Rydberg blockade on a ring of 7, at detuning Δ = 1

7 atoms are numbered around a ring, and neighbours are blockaded. No such pair may be doubly excited. In units of half the Rabi frequency, H = −Σ σˣᵢ − Δk on the allowed configurations, where k counts excited atoms and Δ = 1. Bound the lowest energy E₀.

Bounds, including those on Hψ/ψ, ⟨k⟩ and the cliques' levels, are rounded outwards (lower ones down, upper ones up). Widths come from the printed bounds.

Keeping the blockade only inside the cliques {1,7}, {2,3}, {4}, {5,6} enlarges the space, which can only lower the energy. Each clique is then a superatom whose drive grows as √size, with lowest level −(1 + √(1 + 4×2))/2 = −2 and −(1 + √(1 + 4×1))/2 > −1.619, so E₀ ≥ −3×2 − 1.619 = −7.619.

Off-diagonal elements are ≤ 0, so E₀ ≥ min Hψ/ψ for any ψ > 0 (Barta). The N(k) configurations with k excitations leave at most F(k) atoms free to be excited. Take ψ = 0.9ᵏ. Then Hψ/ψ (last column) is lowest for an excited set that leaves the most free:
k | N | such a set | its free atoms | F | −k/0.9 − k − 0.9F ≥
0 | 1 | {} | {1…7} | 7 | −6.3
1 | 7 | {1} | {3,4,5,6} | 4 | −5.72
2 | 14 | {1,3} | {5,6} | 2 | −6.03
3 | 7 | {1,3,5} | {} | 0 | −6.34
So this ψ gives E₀ ≥ −6.34. From above, ψ = 0.95ᵏ weights the rows by N×0.9025ᵏ ≈ 1, 6.32, 11.4, 5.15. The unrounded weights give ⟨k⟩ ≥ 1.867, so E₀ ≤ −(1 + 2/0.95)⟨k⟩ ≤ −5.79.

Now let ψ be any function of k. Barta gives E₀ ≥ −6.04 if every ratio r(k) = ψ(k+1)/ψ(k) has F(k)r(k) ≤ 6.04 − k − k/r(k−1). Rounding each down:
  r(0) = 6.04/7 → 0.862
  r(1) = (6.04 − 1 − 1/0.862)/4 → 0.969
  r(2) = (6.04 − 2 − 2/0.969)/2 → 0.988
and finally 6.04 − 3 − 3/0.988 ≈ 0.0036 ≥ 0. This is a tridiagonal eigenproblem with squared off-diagonals (k+1)F(k) = 7, 8, 6. Rayleigh's upper bound replaces F(k) by its mean (k+1)N(k+1)/N(k), giving 7, 2²×14/7 ≈ 8.00, 3²×7/14 ≈ 4.50.

Barta's and Rayleigh's bounds, each optimized separately, with parameters counted after symmetry and widths relative to the 2.84747 that driving provably gains below −3:
  ψ(k), from the two tridiagonal eigenvalues (3 parameters): [−6.0378, −5.8145], 7.8%
  × a factor per free atom (4 parameters): [−5.84748, −5.84747], <0.001%
  eigenvector (all 29 configurations): [−5.84748, −5.84747]

Eigenvectors also give E₀ ≥ −5.3895 at Δ = 0.75 and −6.3386 at 1.25. By concavity in Δ, the ground state's ⟨k⟩ lies between 4(5.84747 − 5.3895) = 1.83188 and 4(6.3386 − 5.84747) = 1.96452.